A massless particle in a linear potential with an exponential centre in two dimensions: local-energy bounds for a nonlocal operator

In the continuum in two dimensions (ħ = c = 1), H = |p| + V(r), where |p| = √(−∇²) and V = r − 2e^(−3r). Bound the lowest level E for m = 0, |m| = 1 and |m| = 3. Gaps are relative to the kinetic energy.

Bounds are rounded outwards (lower ones down, upper ones up). Gaps come from the printed numbers.

Dividing out r^|m| turns each sector into the radial problem in D = 2 + 2|m| dimensions. The kernel of |p| is negative off the diagonal, so Barta's inequality survives: E ≥ inf L, with L = V + (|p|ψ)/ψ, for any positive ψ. Take ψ = z^h Q(z), with z = a²/(a² + r²), h = (D + 1)/2 and a polynomial Q. Since z^h is the Poisson kernel, |p| acts on it by a derivative in a, and further derivatives give |p|z^(h+j) = z^h Tⱼ(z)/a, with T₀ = 2hz − 1 and Tⱼ₊₁ = Tⱼ + [Tⱼ/2 − (1 − z)(hTⱼ + zTⱼ′)]/(h + j). For each number of terms, a is chosen anew and linear programs choose Q, which is rounded to integers, and interval arithmetic proves each infimum. The tables show L at a few radii, the Ritz upper bound from the same functions, and the gap between the two bounds.

For m = 0, D = 2, and the recursion starts with T₀ = −1 + 3z, T₁ = −1/3 − 2z + 5z², T₂ = −1/5 − 3z/5 − 3z² + 7z³ and T₃ = −1/7 − 12z/35 − 6z²/7 − 4z³ + 9z⁴.
- a = 0.8 and Q = 1 give L = V + (−5 + 15z)/4 ≥ 0.5, tightest at r = 0. This ψ has ⟨|p|⟩ = 5/4 and ⟨V⟩ ≈ 0.10500.
- a = 0.8 and Q = 2 + z give L = V + (−35 + 60z + 75z²)/(12Q) ≥ 0.77, tightest at r ≈ 0 and 1.4.
- a = 0.6 and Q = 26 − 35z + 19z² give L = V + (−272 + 2049z − 3480z² + 1995z³)/(9Q) ≥ 1.2, tightest at r ≈ 1.4.
- a = 0.6 and Q = 122 − 221z + 146z² + 183z³ − 347z⁴ + 158z⁵ give L ≥ 1.296, tightest at r ≈ 0.28, 0.61 and 1.3.
- With four terms the search removed under 15% of the error, so no bound is listed.
terms | L(0.12) | L(0.3) | L(0.6) | L(1.5) | L(3) | lower | upper | gap | lower bound's time
1 | 1.14 | 1.52 | 1.42 | 1.06 | 2.00 | 0.5 | 1.355 | 73% | 5 ms
2 | 1.39 | 1.67 | 1.35 | 0.80 | 1.76 | 0.77 | 1.353 | 50% | 0.2 s
3 | 1.57 | 1.25 | 1.38 | 1.22 | 2.11 | 1.2 | 1.349 | 13% | 0.2 s
6 | 1.507 | 1.301 | 1.297 | 1.318 | 2.202 | 1.296 | 1.3439 | 4.1% | 0.3 s
With up to eight terms Ritz reaches 1.3411, which leaves a gap of 3.9% of the kinetic energy, itself about 1.17.

For |m| = 1, D = 4, and the recursion starts with T₀ = −1 + 5z, T₁ = −1/5 − 2z + 7z², T₂ = −3/35 − 3z/7 − 3z² + 9z³ and T₃ = −1/21 − 4z/21 − 2z²/3 − 4z³ + 11z⁴.
- a = 1 and Q = 1 give L = V + (−1 + 5z) ≥ 1.96, tightest at r ≈ 0 and 1.8. This ψ has ⟨|p|⟩ = 2 and ⟨V⟩ ≈ 0.62745.
- a = 1 and Q = 42 − 72z + 43z² give L = V + (−219 + 2349z − 4431z² + 2709z³)/(7Q) ≥ 2.432, tightest at r ≈ 0.71 and 1.7.
- a = 1.2 and Q = 1 + 1206z − 4580z² + 7817z³ − 6516z⁴ + 2171z⁵ give L ≥ 2.486, tightest at r ≈ 0.62, 1.2 and 2.1.
- With two or four terms the search removed under 15% of the error, so no bound is listed.
terms | L(0.2) | L(0.6) | L(1.2) | L(3) | L(6) | lower | upper | gap | lower bound's time
1 | 2.91 | 2.95 | 2.19 | 2.50 | 5.14 | 1.96 | 2.628 | 45% | 8 ms
3 | 3.108 | 2.469 | 2.493 | 2.896 | 5.434 | 2.432 | 2.5228 | 6.2% | 0.2 s
6 | 3.020 | 2.488 | 2.487 | 2.604 | 3.987 | 2.486 | 2.5134 | 1.9% | 0.5 s
With up to eight terms Ritz reaches 2.5134, which leaves a gap of 1.9% of the kinetic energy, itself about 1.47.

For |m| = 3, D = 8, and the recursion starts with T₀ = −1 + 9z, T₁ = −1/9 − 2z + 11z², T₂ = −1/33 − 3z/11 − 3z² + 13z³ and T₃ = −5/429 − 12z/143 − 6z²/13 − 4z³ + 15z⁴.
- a = 1.5 and Q = 1 give L = V + (−2 + 18z)/3 ≥ 3.33, tightest at r = 0. This ψ has ⟨|p|⟩ = 8/3 and ⟨V⟩ ≈ 1.3448.
- a = 1.5 and Q = 4 − 9z + 6z² give L = V + (−70 + 1152z − 2574z² + 1716z³)/(33Q) ≥ 3.773, tightest at r ≈ 1.2 and 2.3.
- a = 1.5 and Q = 31 − 81z + 76z² − 22z³ give L = V + (−20632 + 362178z − 951390z² + 923208z³ − 283140z⁴)/(1287Q) ≥ 3.791, tightest at r ≈ 1.2 and 2.2.
- a = 1.5 and Q = 42 + 53z − 704z² + 1579z³ − 1482z⁴ + 521z⁵ give L ≥ 3.813, tightest at r ≈ 0.81 and 2.3.
- With two terms the search removed under 15% of the error, so no bound is listed.
terms | L(0.4) | L(1.2) | L(2) | L(5) | L(12) | lower | upper | gap | lower bound's time
1 | 4.73 | 4.14 | 3.49 | 4.83 | 11.43 | 3.33 | 4.012 | 35% | 8 ms
3 | 5.598 | 3.774 | 3.792 | 5.078 | 11.585 | 3.773 | 3.8458 | 3.7% | 0.3 s
4 | 4.896 | 3.795 | 3.800 | 5.103 | 11.601 | 3.791 | 3.8453 | 2.8% | 0.3 s
6 | 5.256 | 3.827 | 3.824 | 5.005 | 11.497 | 3.813 | 3.8388 | 1.3% | 0.6 s
With up to eight terms Ritz reaches 3.8383, which leaves a gap of 1.3% of the kinetic energy, itself about 1.97.

The step from m = 0 to |m| = 1 is between 1.144 and 1.218.